NO¹⁴⁺ at a bond length of 0.4, lowest π state: a lower bound from the local energy, built term by term

An electron moves around two fixed nuclei on the z axis: A, of charge 8, at z = −0.2, and B, of charge 7, at z = 0.2. Its distances are a from A and b from B. E is the lowest level with angular momentum 1 about the z axis. In atomic units, without the constant Coulomb energy between A and B,
  H = −∇²/2 + V, with V = −8/a − 7/b.
A large variational calculation gives E ≈ −21.7680 (computed), and the continuum for this symmetry starts at 0. The task is to prove a lower bound without a basis set.

Use the prolate spheroidal coordinates λ = 5(a + b)/2 and μ = 5(a − b)/2, and let p = λ² − μ², so that λ ≥ 1, −1 ≤ μ ≤ 1 and V = 5μ/p − 75λ/p. The lowest state is unique and has no nodes beyond those that its symmetry forces, so it is χ times a function of λ and μ, where χ = x + iy. As ∇²χ = 0, ∇²(χf) = χΔf, where Δf = ∇²f + 2∇χ·∇f/χ. Then
  |∇λ|² = 25(λ² − 1)/p, |∇μ|² = 25(1 − μ²)/p, ∇λ·∇μ = 0, Δλ = 100λ/p, Δμ = −100μ/p.

The local energy of φ = χ exp(−S) is
  W = Hφ/φ = V + ΔS/2 − |∇S|²/2.
For any state ψ of this form, integration by parts gives ⟨ψ|H − W|ψ⟩ = ∫|∇ψ − ψ∇φ/φ|²/2 ≥ 0, so E ≥ inf W (Barta's inequality). Here S must be finite inside the region. It may have cusps, but no kink across a surface, which would add a delta function to W. W is concave in the coefficients of S, so optimizing them is a convex problem with one constraint for each configuration, and only a few constraints are active. Adding a multiple of f to S changes W at the rate Δf/2 − ∇S·∇f. It can raise the best bound by at most its coefficient times the sum of these rates, weighted by the active constraints' Lagrange multipliers. Limits are for ε → 0⁺. Where W diverges, the constraint is that its leading coefficient is not negative, and the rates are those of that coefficient. The rates use the printed coefficients. Multipliers and optimized values are only computed. The multipliers add up to 1, apart from those where W diverges, and negligible ones are left out. “Proved” means that W ≥ the bound, with its denominators cleared, was verified rigorously for all configurations by Bernstein subdivision. Proved bounds are rounded down, and the gaps and their percentages come from the bounds and E as printed.

Start with S = αλ + βμ, for which
  W = −25α²(λ² − 1)/(2p) − 25β²(1 − μ²)/(2p) + 25(2α − 3)λ/p + 5(1 − 10β)μ/p.
With β = 0.1 and α = 1.5, E ≥ −28.2 is proved, which leaves a gap of 6.4 to the computed E.
At the optimum, the active constraints are:
  (1) λ = 3, μ = 1 (on the axis, 0.40 from B): W = −25α²/2 + 75α/4 − 25β/4 − 55/2, multiplier 1
  (2) λ = 1, μ = ε − 1 (at A): εW → 25α + 25β − 40, multiplier 0.5
  (3) λ = 1 + ε, μ = 1 (at B): εW → 25α − 25β − 35, multiplier 0.25
Constraint (1) lies on μ = 1, where
  W = −25α²/2 + 5(1 − 10β)/(λ² − 1) + 25(2α − 3)λ/(λ² − 1).

Each new term comes from a scan of simple ones, with constants sized from the variational wave function. Every candidate in turn is added, with all the coefficients roughly optimized, and one is picked by how much of the gap it closes, with a penalty for a long Δf. The other candidates shown are sampled afterwards, favouring those that gain, but leaving out any that beat it or nearly tie. Pairs of the candidates shown are tried too, though some may be skipped. A pair is kept only if it looks clearly better than those tried that include the term picked and have no tiny coefficient. The search also tries dropping a term that it added earlier, or changing any constant in it. These tries are reported only when they are adopted.

Round 1. About 35 candidates are tried for a term γf, including these:
  f = μ/λ, Δf = −50(μ/λ³ + 3μ/λ)/p.
  f = λ², Δf = 50(5λ² − 1)/p. It makes ε²W → −50γ² at λ = 1/ε + 1, μ = 0, so γ = 0.
  f = μ⁴, Δf = 100(3μ² − 7μ⁴)/p.
  f = μ⁶, Δf = 150(5μ⁴ − 9μ⁶)/p.
  f = ln(0.5 + μ²), Δf = (50(1 − 5μ²)/(0.5 + μ²) + 100(μ⁴ − μ²)/(0.5 + μ²)²)/p.
  f = μ², Δf = 50(1 − 5μ²)/p.
With all the coefficients optimized again:
  f | rates at (1), (2), (3) | weighted sum | best γ | bound
  μ/λ | 0.93, 50, −50 | 13 | no gain (meaning under about 1% of what is left to gain)
  μ⁴ | −25, −100, −100 | −100 | −0.15 | −23.4
  μ⁶ | −38, −150, −150 | −150 | −0.11 | −24.2
  ln(0.5 + μ²) | −8.3, −33, −33 | −33 | −0.20 | −23.4
  μ² | −13, −50, −50 | −51 | −0.19 | −22.2
Keep μ², so that S = αλ + βμ + γμ².
With γ = −0.184, β = 0.116 and α = 1.23, E ≥ −22.16 is proved, which leaves a gap of 0.39.
At the optimum, the active constraints are:
  (1) λ = 2.1, μ = −0.37 (0.35 from A): multiplier 0.73
  (2) λ = 2.1, μ = 0.68 (0.28 from B): multiplier 0.27

Round 2. About 35 candidates are tried for a term δf, including these:
  f = ln(0.2 + μ²), Δf = (50(1 − 5μ²)/(0.2 + μ²) + 100(μ⁴ − μ²)/(0.2 + μ²)²)/p.
  f = λ/(10 + λ), Δf = (100λ/(10 + λ) + 50(1 − 3λ²)/(10 + λ)² + 50(λ³ − λ)/(10 + λ)³)/p.
  f = μ⁶.
  f = λ/(2 + λ), Δf = (100λ/(2 + λ) + 50(1 − 3λ²)/(2 + λ)² + 50(λ³ − λ)/(2 + λ)³)/p.
  f = λμ², Δf = 50(λ − 3λμ²)/p.
With all the coefficients optimized again:
  f | rates at (1), (2) | weighted sum | best δ | bound
  ln(0.2 + μ²) | −3.9, −19 | −8.0 | −0.0014 | −22.15
  λ/(10 + λ) | −0.11, −0.12 | −0.11 | −1.4 | −22.00
  μ⁶ | 1.3, 3.8 | 2.0 | no gain
  λ/(2 + λ) | −0.57, −0.62 | −0.58 | −0.60 | −21.81
  λμ² | 5.86, −16.1 | −0.069 | no gain
Keep λ/(2 + λ), so that S = αλ + βμ + γμ² + δλ/(2 + λ).
With δ = −0.6, γ = −0.18, β = 0.1148 and α = 1.2943, E ≥ −21.808 is proved, which leaves a gap of 0.040.
At the optimum, the active constraints are:
  (1) λ = 2.71, μ = −0.36 (0.47 from A): multiplier 0.71
  (2) λ = 1.42, μ = −0.36 (0.21 from A): multiplier 0.16
  (3) λ = 1.42, μ = 0.68 (0.15 from B): multiplier 0.11
  (4) λ = 2.7, μ = 0.7 (0.40 from B): multiplier 0.02

Round 3. About 30 candidates are tried for a term ηf, including these:
  f = ln(2 + μ), Δf = (25(μ² − 1)/(2 + μ)² − 100μ/(2 + μ))/p.
  f = ln(2 + λ²), Δf = (50(5λ² − 1)/(2 + λ²) + 100(λ² − λ⁴)/(2 + λ²)²)/p.
  f = ln(1.3 + μ), Δf = (25(μ² − 1)/(1.3 + μ)² − 100μ/(1.3 + μ))/p.
  f = ln(5 + λ²), Δf = (50(5λ² − 1)/(5 + λ²) + 100(λ² − λ⁴)/(5 + λ²)²)/p.
  f = μ⁶.
With all the coefficients optimized again:
  f | rates at (1), (2), (3), (4) | weighted sum | best η | bound
  ln(2 + μ) | 0.51, 2.0, −8.3, −1.9 | −0.27 | −0.12 | −21.782
  ln(2 + λ²) | −6.3, 15, 19, −6.5 | −0.11 | no gain
  ln(1.3 + μ) | 0.16, 0.62, −12, −2.7 | −1.2 | −0.017 | −21.789
  ln(5 + λ²) | −4.06, 9.55, 11.6, −4.23 | −0.16 | −0.0084 | −21.805
  μ⁶ | 0.70, 2.7, 9.6, 1.8 | 2.0 | 0.0010 | −21.804
Keep ln(2 + μ), so that S = αλ + βμ + γμ² + δλ/(2 + λ) + η ln(2 + μ).
With η = −0.12, δ = −0.6, γ = −0.195, β = 0.17213 and α = 1.293, E ≥ −21.7829 is proved, which leaves a gap of 0.015.
At the optimum, the active constraints are:
  (1) λ = 2.71, μ = −0.44 (0.45 from A): multiplier 0.722
  (2) λ = 1.42, μ = 0.45 (0.19 from B): multiplier 0.21
  (3) λ = 1.42, μ = −0.44 (0.20 from A): multiplier 0.05
  (4) λ = 2.7, μ = 0.5 (0.44 from B): multiplier 0.01
  (5) λ = 1.4, μ = −1 (on the axis, 0.080 from A): multiplier 0.008
Constraint (5) lies on μ = −1, where
  W = 50δλ/((2 + λ)(λ² − 1)) − 25δ/(2 + λ)² − 50δλ²/((2 + λ)²(λ² − 1)) + 25δλ/(2 + λ)³ + 5(10β − 20γ + 10η − 1)/(λ² − 1) + 25(2α − 3)λ/(λ² − 1) − 25(α + δ/(2 + λ) − δλ/(2 + λ)²)²/2.

Round 4. About 25 candidates are tried for a term ζf, including these:
  f = μ/λ.
  f = ln(3 − μ²), Δf = (50(5μ² − 1)/(3 − μ²) + 100(μ⁴ − μ²)/(3 − μ²)²)/p.
  f = ln(0.5 + μ²).
  f = 1/(2 − μ), Δf = (50(1 − μ²)/(2 − μ)³ − 100μ/(2 − μ)²)/p.
With all the coefficients optimized again:
  f | rates at (1), (2), (3), (4), (5) | weighted sum | best ζ | bound
  μ/λ | −0.14, −11, 9.2, −0.095, 50 | −1.6 | no gain
  ln(3 − μ²) | −0.41, −0.69, −1.6, 0.078, 52 | −0.10 | −0.029 | −21.7802
  ln(0.5 + μ²) | −1.2, −8.5, −4.5, −3.3, −69 | −3.5 | −0.0025 | −21.7764
  1/(2 − μ) | 0.58, −2.0, 2.3, −0.71, 5.8 | 0.15 | 0.033 | −21.7788
Keep ln(0.5 + μ²), so that S = αλ + βμ + γμ² + δλ/(2 + λ) + η ln(2 + μ) + ζ ln(0.5 + μ²).
With ζ = −0.0025, η = −0.097, δ = −0.603, γ = −0.1875, β = 0.16088 and α = 1.2931, E ≥ −21.7767 is proved, which leaves a gap of 0.0087.

In all, S = 1.2931λ + 0.16088μ − 0.1875μ² − 0.603λ/(2 + λ) − 0.097 ln(2 + μ) − 0.0025 ln(0.5 + μ²)
gives E ≥ −21.7767. The gap is 0.14% of the first one, and 0.040% of the binding energy. Optimized, all the terms give −21.7764, and leaving out one that was added earlier would give:
  without μ²: −22.24
  without λ/(2 + λ): −22.13
  without ln(2 + μ): −21.801